Bounds from concavity in the ionic Hubbard model on the sawtooth chain at n = 1

Spin-½ electrons move on an infinite one-dimensional lattice with sites A and B in each cell. Each cell's bonds, with the far end's cell offset in brackets, are of two types:
  α (base): A–A(1), with t = 1
  β (teeth): A–B, B–A(1), with t = 1.5
Coordination numbers are 4 for A, and 2 for B.

  H = −Σ_bonds t T_ij + Σ_sites [U d_i + ε n_i],

with T_ij = Σ_σ (c†_iσ c_jσ + h.c.), n_i = n_i↑ + n_i↓ and d_i = n_i↑ n_i↓. Here U = 2; ε = 1 on A; ε = −1 on B. There is n = 1 electron per site, and e is the ground-state energy per site. Let x = 1.5 be the hopping on the β bonds. What do energy bounds at other values of x prove about w = ⟨∂H/∂x⟩ per site, in any ground state at x = 1.5?

Bounds on e and w are rounded outwards (lower ones down, upper ones up). Gaps come from the printed numbers.

Here w = −⟨T_ij on β bonds⟩, averaged over equivalent terms. The ground state at x = 1.5 is a trial state at any other x, so e(x) ≤ e(1.5) + (x − 1.5)w. A lower bound at a larger x therefore limits w from below, and one at a smaller x from above.

Lower bounds come from Anderson's argument. In a symmetry-averaged state equivalent terms have equal means, so one cell of H − μ Σ n_i has the same mean as any cluster operator h with the same total coefficient for each type of term. That mean is at least the lowest level of h over all particle numbers. The coefficients are optimized on the sites A0 B0 A1 B1, and then on A0 B0 A1 B1 A2 B2 A3, there with T_ij and S_i·S_j allowed on further pairs (S_i the spin at i), in 1 s a point. Sites are named by position, so B1 is site B of cell 1. Upper bounds are from matrix-product states of bond dimension up to 56. The gap between the two is given relative to the energy that the upper bound gains over uncorrelated sites, filled at random so as to minimize just the on-site terms. These have energy 0.

At x = 1.5, with sites numbered from 1 as listed, the coefficients on four sites, at μ = 2.5, round to
  h = −T_13 − 1.25 T_12 − 1.49 T_23 − 0.26 T_34 + 0.84 d_1 + 1.16 d_3 + 2.11 d_2 − 0.11 d_4 − 0.89 n_1 − 0.61 n_3 − 3.61 n_2 + 0.11 n_4.
With 0, 1, 2, … electrons the lowest levels are about 0.00, −4.83, −8.75, −8.840, −8.843, −8.844, −8.35, −7.48, −6.00. The proved minimum gives e ≥ [−8.8445 + 2.5 × 2]/2 ≥ −1.9223. A separate certificate, not shown, has less rounded coefficients, and its own minimum over all particle numbers gives −1.9217.

At x = 3, the coefficients on four sites, at μ = 1.25, round to
  h = −T_13 − 0.77 T_12 − 3 T_23 − 2.23 T_34 − 0.23 d_1 + 2.23 d_3 + 1.41 d_2 + 0.59 d_4 − 0.23 n_1 − 0.02 n_3 − 2.57 n_2 + 0.32 n_4.
The levels are about 0.00, −5.16, −9.70, −10.08, −10.216, −10.224, −10.08, −5.97, −1.00. The proved minimum gives e ≥ [−10.2245 + 1.25 × 2]/2 ≥ −3.8623. A separate certificate with less rounded coefficients gives −3.8581.

The table's other lower bounds, including all those on 7 sites, come from separate certificates that are not shown. Unless stated otherwise, what follows uses the better lower bound in each row.
x | lower bound, 4 sites | lower bound, 7 sites | upper bound | gap
0 | −0.7808 | −0.5183 | – | –
0.375 | −0.9094 | −0.6841 | – | –
0.75 | −1.2102 | −1.0331 | −1.0238 | 0.91%
1.125 | −1.5584 | −1.4365 | – | –
1.5 | −1.9217 | −1.8649 | −1.8631 | 0.097%
2.25 | −2.8275 | −2.7566 | – | –
3 | −3.8581 | −3.6801 | −3.6592 | 0.57%
4.5 | −5.9459 | −5.5707 | – | –
6 | −8.0487 | −7.4899 | – | –

The chords from x = 1.5 are:
  to 0: w ≤ (−1.8631 + 0.5183)/1.5 ≤ −0.896
  to 0.375: w ≤ (−1.8631 + 0.6841)/1.125 ≤ −1.048
  to 0.75: w ≤ (−1.8631 + 1.0331)/0.75 ≤ −1.106
  to 1.125: w ≤ (−1.8631 + 1.4365)/0.375 ≤ −1.137
  to 2.25: w ≥ (−2.7566 + 1.8631)/0.75 ≥ −1.192
  to 3: w ≥ (−3.6801 + 1.8631)/1.5 ≥ −1.212
  to 4.5: w ≥ (−5.5707 + 1.8631)/3 ≥ −1.236
  to 6: w ≥ (−7.4899 + 1.8631)/4.5 ≥ −1.251
So −1.192 ≤ w ≤ −1.137, from x = 2.25 and 1.125. The trial state has −1.162 (uncertified). With four sites the range is −1.286 to −0.870.

At x = 0.75 the best chords go to 1.125 and 0.375: w ≥ (−1.4365 + 1.0238)/0.375 ≥ −1.101 and w ≤ (−1.0238 + 0.6841)/0.375 ≤ −0.905, against −1.052 in the trial state.
At x = 3 the best chords go to 4.5 and 2.25: w ≥ (−5.5707 + 3.6592)/1.5 ≥ −1.275 and w ≤ (−3.6592 + 2.7566)/0.75 ≤ −1.203, against −1.221 in the trial state.
Thus w falls by at least 0.102 from x = 0.75 to 3. Concavity also fills in the table: e(1.875) is at least the average of −1.8649 and −2.7566, so at least −2.3108, and at most −1.8631 + 0.375 × (−1.137) ≤ −2.2894.